How many s, p, d and f electrons does Gd³⁵⁺ have?

Gd³⁵⁺ (copper-like gadolinium) has 29 electrons and a fixed nucleus, with H = Σᵢ(−½∇ᵢ² − 64/rᵢ) + W (continuum, nonrelativistic, atomic units), where W sums 1/rᵢⱼ over 406 pairs. Let n count the electrons with orbital angular momentum l. Bound ⟨n⟩ in an exact ground state, of energy E.

Bounds are rounded outwards (lower ones down, upper ones up). The gap and percentages come from the printed numbers.

The Hartree–Fock determinant [Ar] 3d¹⁰ 4s ²S gives E ≤ −10120. So for any number t, a lower bound L on H + tn gives, in the ground state, t⟨n⟩ ≥ L − E ≥ L + 10120. Smearing the 29 electrons to Gaussians of width s lowers their repulsion, and their difference from a screening charge (charges q shaped like exp(−r²/a²)) has a positive Coulomb energy. Dropping that square gives Onsager's inequality W ≥ Σᵢu(rᵢ) − D, with u(r) = maxₛ[Σq erf(r/√(a² + s²))/r − 1/(√(2π)s)] and D = ΣΣqq′/√(π(a² + a′²)). That leaves independent electrons, whose lowest levels we add up. At t = 0, (q, a) = (1.5, 0.022), (5.2, 0.062), (11, 0.15), (11.2, 0.26) gives D ≤ 2164.98 (the unrounded sum of self-energies near 40.8, 174, 322, 192 and cross terms near 134, 123, 72.7, 398, 246, 463). At a few radii, with one term for each Gaussian and the smeared electron's self-energy last, adding the terms as rounded:

r | best s | u(r) | screened charge 64 − ru
0.01 | 0.016 | 60 + 91 + 82 + 48 − 25 = 256 | 61.4
0.02 | 0.018 | 51 + 88 + 82 + 48 − 22 = 247 | 59.1
0.05 | 0.027 | 28.7 + 73.2 + 78.6 + 47.8 − 14.8 = 213.5 | 53.3
0.1 | 0.042 | 15.0 + 48.9 + 70.0 + 45.8 − 9.5 = 170.2 | 47.0
0.2 | 0.072 | 7.5 + 25.9 + 50.1 + 39.5 − 5.5 = 117.5 | 40.5
0.5 | 0.20 | 3.00 + 10.39 + 21.90 + 21.70 − 1.99 = 55.00 | 36.5
1 | 0.45 | 1.50 + 5.19 + 10.97 + 11.13 − 0.89 = 27.90 | 36.1

Lower bounds on the filled levels of −½∇² − 64/r + u are 1s² −1805.66, 2s² −335.60, 2p⁶ −323.57, 3s² −113.35, 3p⁶ −107.87, 3d¹⁰ −97.50, 4s −55.28, so E ≥ −8128.14 − 2164.98 ≥ −10294. That gap, 174 or 1.7% of the upper bound's size, gets divided by t, so t can't be small, while a large t distorts the atom.

The term tn shifts every level of one l by t, so t > 0 bounds the count from below and t < 0 from above. Each time the screening is refitted and the levels are refilled. An l that the determinant leaves empty is only lowered. The table has the best t of a round series, and, if that gives information, a smaller and a larger one.

l | t | L | count
s | 150 | −9569 | ≥ 3.6
s | 300 | −8991 | ≥ 3.7
s | 700 | −8191 | ≥ 2.7
s | −30 | −10504 | ≤ 12.8
s | −70 | −10815 | ≤ 10.0
s | −150 | −12059 | ≤ 13.0
p | 30 | −9934 | ≥ 6.2
p | 70 | −9513 | ≥ 8.6
p | 150 | −9033 | ≥ 7.2
p | −20 | −10551 | ≤ 21.6
p | −50 | −10955 | ≤ 16.7
p | −100 | −11968 | ≤ 18.5
d | 20 | −10094 | ≥ 1.3
d | 50 | −9809 | ≥ 6.2
d | 100 | −9769 | ≥ 3.5
d | −30 | −10617 | ≤ 16.6
d | −70 | −11112 | ≤ 14.2
d | −150 | −12632 | ≤ 16.8
f | −20 | −10302 | ≤ 9.1
f | −50 | −10332 | ≤ 4.3
f | −100 | −10901 | ≤ 7.9

With the p levels raised by 70, (q, a) = (1.7, 0.023), (5.4, 0.068), (11.6, 0.15), (10.2, 0.39) gives D ≤ 1932.20 and, per electron, the lower bounds 1s² −1818.07, 2s² −346.02, 2p⁶ −264.40, 3s² −119.99, 3d¹⁰ −105.23, 4s² −57.75, 4d⁵ −51.50, so H + tn ≥ −7579.86 − 1932.20 ≥ −9513. Compared with t = 0, the filling has 1 more in 4s and 5 more in 4d, with 6 fewer in 3p. Hence the p count is ≥ (−9513 + 10120)/70 ≥ 8.6.

With the d levels raised by 50, (q, a) = (1.8, 0.024), (5.2, 0.063), (12, 0.16), (9.9, 0.38) gives D ≤ 1932.55 and, per electron, the lower bounds 1s² −1816.31, 2s² −346.63, 2p⁶ −334.80, 3s² −119.82, 3p⁶ −114.67, 4s² −57.61, 3d⁹ −55.38, so H + tn ≥ −7875.98 − 1932.55 ≥ −9809. Compared with t = 0, the filling has 1 more in 4s, with 1 fewer in 3d. Hence the d count is ≥ (−9809 + 10120)/50 ≥ 6.2.

With the f levels lowered by 50, (q, a) = (1.7, 0.023), (5.4, 0.064), (12.4, 0.16), (9.5, 0.27) gives D ≤ 2185.94 and, per electron, the lower bounds 1s² −1803.33, 2s² −334.75, 2p⁶ −322.57, 3s² −112.91, 3p⁶ −107.40, 3d¹⁰ −97.04, 4f −93.73, so H + tn ≥ −8145.93 − 2185.94 ≥ −10332. Compared with t = 0, the filling has 1 more in 4f, with 1 fewer in 4s. Hence the f count is ≤ (−10332 + 10120)/(−50) ≤ 4.3.

Taking the best rows, and that each count lies between 0 and 29:

l | determinant | certified
s | 2 + 2 + 2 + 1 | 3.7 to 10.0
p | 6 + 6 | 8.6 to 16.7
d | 10 | 6.2 to 14.2
f | 0 | 0.0 to 4.3

The lower bounds account for 18.5 of the 29 electrons, or 64%. The table shows a positive mean count for s, p and d, and leaves that open for f.